Counting the levels of a linear potential with an exponential centre

In the continuum in three dimensions, H = −∇² + V(r) (ħ = 1, mass ½), with V(r) = r − 2e^(−r). For E = 9, 7 and 5.6, limit the number N(ℓ) of levels below E with angular momentum ℓ, and the total Σ(2ℓ + 1)N(ℓ).

Limits and their constants are rounded outwards to the digits shown (lower ones down, upper ones up), before being turned into whole counts. The tables' limits and the percentages come from the printed numbers.

In t = ln r, N(ℓ) counts the levels of −d²/dt² − q below −λ², where λ = ℓ + ½ and q = r²(E − V). At E = 9, q = r²(9 − r + 2e^(−r)), which peaks at r ≈ 6.0 and vanishes at 9.00. As q ≤ 108.18 ≤ 10.5², only ℓ ≤ 9 can count (Hardy). Each nodal interval needs its own share of ∫q₊^p dt, where q₊ = max(q, 0) (Bargmann for p = 1, otherwise Glaser–Martin–Grosse–Thirring):
∫q₊ dt ≈ 123.50, times 1/2, gives N ≤ 61.75/λ
∫q₊² dt ≈ 8979.5, times 3/16, gives N ≤ 1684/λ³
∫q₊⁴ dt ≈ 7.2344×10⁷, times 945/8192, gives N ≤ 8346000/λ⁷
∫√q₊ dt ≈ 18.347, times 2/π, gives N ≤ 11.69, as V is monotonic (Calogero–Cohn)
Solvable wells in t, with y ∝ r^b, give both limits. Morse's c + A(2y − y²) has ⌈(√A − √(λ² − c))/|b| − ½⌉ levels. A negative count means none. Interval arithmetic proves:
(a) Aimed at ℓ = 6, y = (r/6)² allows q ≥ −1.83 + 110(2y − y²), so N ≥ ⌈4.744 − √(λ² + 1.83)/2⌉.
(b) Aimed at ℓ = 0, y = (r/6.2)² allows q ≥ 100(2y − y²), so N ≥ ⌈4.500 − λ/2⌉.
(c) Aimed at ℓ = 0, y = (r/6)^(3/2) allows q ≤ 110(2y − y²), so N ≤ ⌈6.493 − 2λ/3⌉.
The table has the three integral limits that depend on λ, which are to be rounded down, and the lettered ones, which are to be rounded up. Then come the range that all the limits prove, Calogero and Cohn's included, and the true N from a validated node count.
ℓ | p=1 | p=2 | p=4 | (a) | (b) | (c) | proved | N
0 | 123.5 | 13500 | 1070000000 | 4.02 | 4.25 | 6.16 | 5–7 | 6
1 | 41.2 | 499 | 489000 | 3.73 | 3.75 | 5.50 | 4–6 | 5
2 | 24.7 | 108 | 13700 | 3.32 | 3.25 | 4.83 | 4–5 | 5
3 | 17.7 | 39.3 | 1300 | 2.86 | 2.75 | 4.16 | 3–5 | 4
4 | 13.8 | 18.5 | 224 | 2.39 | 2.25 | 3.50 | 3–4 | 3
5 | 11.3 | 10.2 | 54.9 | 1.91 | 1.75 | 2.83 | 2–3 | 3
6 | 9.50 | 6.14 | 17.1 | 1.42 | 1.25 | 2.16 | 2–3 | 2
7 | 8.24 | 3.992 | 6.26 | 0.93 | 0.75 | 1.50 | 1–2 | 2
8 | 7.27 | 2.75 | 2.61 | 0.44 | 0.25 | 0.83 | 1 | 1
9 | 6.50 | 1.97 | 1.20 | −0.06 | −0.25 | 0.16 | 0–1 | 1
The total, 226, is bracketed by 5 + 12 + 20 + 21 + 27 + 22 + 26 + 15 + 17 = 165 and 7 + 18 + 25 + 35 + 36 + 33 + 39 + 30 + 17 + 19 = 259. For ℓ ≤ 9, Bargmann alone allows 1193, and all the integrals 561. Numerically, as λ rises from ½, N drops at λ ≈ 0.67, 2.51, 4.30, 6.06, 7.80 and 9.54. These have Σλ ≈ 30.88 and Σλ³ ≈ 1661, which are 50% and 99% of their Lieb–Thirring limits, 61.75 and 1684.

At E = 7, q = r²(7 − r + 2e^(−r)), which peaks at r ≈ 4.6 and vanishes at 7.00. As q ≤ 51.23 ≤ 7.5², only ℓ ≤ 6 can count. The integrals are about 59.152, 2037.2, 3678300 and 12.748, so N ≤ 29.58/λ, 382.0/λ³, 424400/λ⁷ and 8.12.
(a) Aimed at ℓ = 0, y = (r/4.6)² allows q ≥ 51(2y − y²), so N ≥ ⌈3.070 − λ/2⌉.
(b) Aimed at ℓ = 0, y = (r/4.6)^(3/2) allows q ≤ 52(2y − y²), so N ≤ ⌈4.308 − 2λ/3⌉.
ℓ | p=1 | p=2 | p=4 | (a) | (b) | proved | N
0 | 59.2 | 3060 | 54400000 | 2.82 | 3.98 | 3–4 | 4
1 | 19.8 | 114 | 24900 | 2.32 | 3.31 | 3–4 | 3
2 | 11.9 | 24.5 | 696 | 1.82 | 2.65 | 2–3 | 3
3 | 8.46 | 8.91 | 65.97 | 1.32 | 1.98 | 2 | 2
4 | 6.58 | 4.20 | 11.4 | 0.82 | 1.31 | 1–2 | 2
5 | 5.38 | 2.30 | 2.79 | 0.32 | 0.65 | 1 | 1
6 | 4.56 | 1.40 | 0.87 | −0.18 | −0.02 | 0 | 0
The total, 71, is bracketed by 3 + 9 + 10 + 14 + 9 + 11 = 56 and 4 + 12 + 15 + 14 + 18 + 11 = 74.

At E = 5.6, q = r²(5.6 − r + 2e^(−r)), which peaks at r ≈ 3.7 and vanishes at 5.61. As q ≤ 26.69 ≤ 5.5², only ℓ ≤ 4 can count. The integrals are about 31.221, 561.14, 275150 and 9.2942, so N ≤ 15.62/λ, 105.3/λ³, 31750/λ⁷ and 5.92.
(a) Aimed at ℓ = 0, y = (r/3.7)² allows q ≥ 26(2y − y²), so N ≥ ⌈2.049 − λ/2⌉.
(b) Aimed at ℓ = 0, y = (r/3.7)^(3/2) allows q ≤ 27(2y − y²), so N ≤ ⌈2.965 − 2λ/3⌉.
ℓ | p=1 | p=2 | p=4 | (a) | (b) | proved | N
0 | 31.3 | 843 | 4070000 | 1.79 | 2.64 | 2–3 | 3
1 | 10.5 | 31.2 | 1860 | 1.29 | 1.97 | 2 | 2
2 | 6.25 | 6.74 | 52.1 | 0.79 | 1.30 | 1–2 | 2
3 | 4.47 | 2.46 | 4.94 | 0.29 | 0.64 | 1 | 1
4 | 3.48 | 1.16 | 0.85 | −0.21 | −0.03 | 0 | 0
The total, 26, is bracketed by 2 + 6 + 5 + 7 = 20 and 3 + 6 + 10 + 7 = 26.